Tsirelson's bound for a Bell operator with 6 + 4 observables

Hermitian operators Aᵢ on one system and Bⱼ on another all square to 1. Let E₀ be the least mean of H over all such operators and all states. Does the bound for numbers ±1 still hold?
  (a) H = A₁(2B₁ + B₂) + A₂(B₁ − B₂ + 2B₃) + A₃(B₁ − 2B₂ + 2B₄) + A₄(2B₂ − B₃ + 2B₄) + A₅(B₂ + B₄) + A₆(B₃ + 2B₄)
  (b) H = A₁(2B₁ + 2B₂) + A₂(B₁ + 3B₂ − 3B₃) + A₃(2B₁ − 3B₂ − 2B₄) + A₄(2B₂ − B₃ − B₄) + A₅(B₂ − 2B₄) + A₆(3B₃ − B₄)
  (c) H = A₁(2B₁ + 2B₂) + A₂(3B₁ − 2B₂ − 3B₃) + A₃(B₁ + B₂ − 3B₄) + A₄(2B₂ + B₃ − 3B₄) + A₅(2B₂ − B₄) + A₆(B₃ − 2B₄)

Bounds are rounded outwards (lower ones down, upper ones up). Percentages come from the rounded numbers as printed.

(a) Write H = Σ AᵢCᵢ. With numbers ±1, the best A's give −Σ|Cᵢ|, and B₁ = 1 loses nothing. The signs of the B's give Σ|Cᵢ| = 14 for ++++, 10 for +++−, 14 for ++−+, 12 for ++−−, 14 for +−++, 14 for +−+−, 8 for +−−+, 10 for +−−−. So classically H ≥ −14.

For operators, with braces for anticommutators,
  C₁² = 5 + 2{B₁, B₂}
  C₂² = 6 − {B₁, B₂} + 2{B₁, B₃} − 2{B₂, B₃}
  C₃² = 9 − 2{B₁, B₂} + 2{B₁, B₄} − 4{B₂, B₄}
  C₄² = 9 − 2{B₂, B₃} + 4{B₂, B₄} − 2{B₃, B₄}
  C₅² = 2 + {B₂, B₄}
  C₆² = 5 + 2{B₃, B₄}
Weights are chosen roughly in proportion to 1/√⟨Cᵢ²⟩ at a numerical minimum of ⟨H⟩. The anticommutators cancel or fit into squares: W = 3C₁² + 2C₂² + 2C₃² + 2C₄² + 4C₅² + 3C₆² = 86 + 4{B₁, B₃} + 4{B₁, B₄} − 8{B₂, B₃} + 4{B₂, B₄} + 2{B₃, B₄} = 116 − [(2/3)(3B₁ − 2B₃ − 2B₄)² + (1/7)(7B₂ + 8B₃ − 4B₄)² + (1/21)(−2B₃ + B₄)²] ≤ 116. As ⟨AᵢCᵢ⟩² ≤ ⟨Cᵢ²⟩, Cauchy–Schwarz gives ⟨H⟩² ≤ (1/3 + 1/2 + 1/2 + 1/2 + 1/4 + 1/3)·116 = 841/3, and E₀ ≥ −29√3/3 ≥ −16.7432.

In a singlet, spin components along unit vectors a and b have the mean product −a·b, so an Aᵢ along Cᵢ gives minus its length. With Pauli matrices Z and X, take B₁ = Z, B₂ = −(5/13)Z − (12/13)X, B₃ = (4/5)Z + (3/5)X, B₄ = (4/5)Z − (3/5)X. Then
  C₁ = (21/13)Z − (12/13)X, of length 3√65/13
  C₂ = (194/65)Z + (138/65)X, of length 2√14170/65
  C₃ = (219/65)Z + (42/65)X, of length 3√221/13
  C₄ = (2/65)Z − (237/65)X, of length √56173/65
  C₅ = (27/65)Z − (99/65)X, of length 9√130/65
  C₆ = (12/5)Z − (3/5)X, of length 3√17/5
and ⟨H⟩ ≤ −16.6527, which breaks the classical bound.

Hence −16.7432 ≤ E₀ ≤ −16.6527, a gap of 3.4% of the trial state's violation of the classical bound (16.6527 − 14 = 2.6527).

(b) The signs of the B's give Σ|Cᵢ| = 11 for ++++, 15 for +++−, 21 for ++−+, 21 for ++−−, 17 for +−++, 19 for +−+−, 13 for +−−+, 11 for +−−−. So classically H ≥ −21.

For operators,
  C₁² = 8 + 4{B₁, B₂}
  C₂² = 19 + 3{B₁, B₂} − 3{B₁, B₃} − 9{B₂, B₃}
  C₃² = 17 − 6{B₁, B₂} − 4{B₁, B₄} + 6{B₂, B₄}
  C₄² = 6 − 2{B₂, B₃} − 2{B₂, B₄} + {B₃, B₄}
  C₅² = 5 − 2{B₂, B₄}
  C₆² = 10 − 3{B₃, B₄}
Then W = 4C₁² + 2C₂² + 3C₃² + 4C₄² + 6C₅² + 4C₆² = 215 + 4{B₁, B₂} − 6{B₁, B₃} − 12{B₁, B₄} − 26{B₂, B₃} − 2{B₂, B₄} − 8{B₃, B₄} = 301 − [(2/9)(9B₁ − 2B₂ + 3B₃ + 6B₄)² + (1/9)(14B₂ + 12B₃ + 3B₄)² + (2/45)(13B₂ + 15B₃)² + (37/45)B₂²] ≤ 301. So ⟨H⟩² ≤ (1/4 + 1/2 + 1/3 + 1/4 + 1/6 + 1/4)·301 = 2107/4, and E₀ ≥ −7√43/2 ≥ −22.9511.

Take B₁ = Z, B₂ = (3/5)Z + (4/5)X, B₃ = −(3/5)Z − (4/5)X, B₄ = −(4/5)Z + (3/5)X. Then
  C₁ = (16/5)Z + (8/5)X, of length 8√5/5
  C₂ = (23/5)Z + (24/5)X, of length √1105/5
  C₃ = (9/5)Z − (18/5)X, of length 9√5/5
  C₄ = (13/5)Z + (9/5)X, of length √10
  C₅ = (11/5)Z − (2/5)X, of length √5
  C₆ = −Z − 3X, of length √10
and ⟨H⟩ ≤ −22.8115, which breaks the classical bound.

Hence −22.9511 ≤ E₀ ≤ −22.8115, a gap of 7.7% of the trial state's violation of the classical bound (22.8115 − 21 = 1.8115).

(c) The signs of the B's give Σ|Cᵢ| = 9 for ++++, 23 for +++−, 15 for ++−+, 21 for ++−−, 13 for +−++, 11 for +−+−, 23 for +−−+, 13 for +−−−. So classically H ≥ −23.

For operators,
  C₁² = 8 + 4{B₁, B₂}
  C₂² = 22 − 6{B₁, B₂} − 9{B₁, B₃} + 6{B₂, B₃}
  C₃² = 11 + {B₁, B₂} − 3{B₁, B₄} − 3{B₂, B₄}
  C₄² = 14 + 2{B₂, B₃} − 6{B₂, B₄} − 3{B₃, B₄}
  C₅² = 5 − 2{B₂, B₄}
  C₆² = 5 − 2{B₃, B₄}
Then W = 4C₁² + 2C₂² + 3C₃² + 2C₄² + 4C₅² + 4C₆² = 177 + 7{B₁, B₂} − 18{B₁, B₃} − 9{B₁, B₄} + 16{B₂, B₃} − 29{B₂, B₄} − 14{B₃, B₄} = 306 − [(1/10)(10B₁ − 7B₂ + 18B₃ + 9B₄)² + (1/40)(−17B₂ + 8B₃ − 11B₄)² + (1/1976)(247B₂ + 245B₄)² + (123/247)B₄²] ≤ 306. So ⟨H⟩² ≤ (1/4 + 1/2 + 1/3 + 1/2 + 1/4 + 1/4)·306 = 1275/2, and E₀ ≥ −5√102/2 ≥ −25.2488.

Take B₁ = Z, B₂ = X, B₃ = −(3/5)Z + (4/5)X, B₄ = −X. Then
  C₁ = 2Z + 2X, of length 2√2
  C₂ = (24/5)Z − (22/5)X, of length 2√265/5
  C₃ = Z + 4X, of length √17
  C₄ = −(3/5)Z + (29/5)X, of length √34
  C₅ = 3X, of length 3
  C₆ = −(3/5)Z + (14/5)X, of length √205/5
and ⟨H⟩ ≤ −25.1575, which breaks the classical bound.

Hence −25.2488 ≤ E₀ ≤ −25.1575, a gap of 4.2% of the trial state's violation of the classical bound (25.1575 − 23 = 2.1575).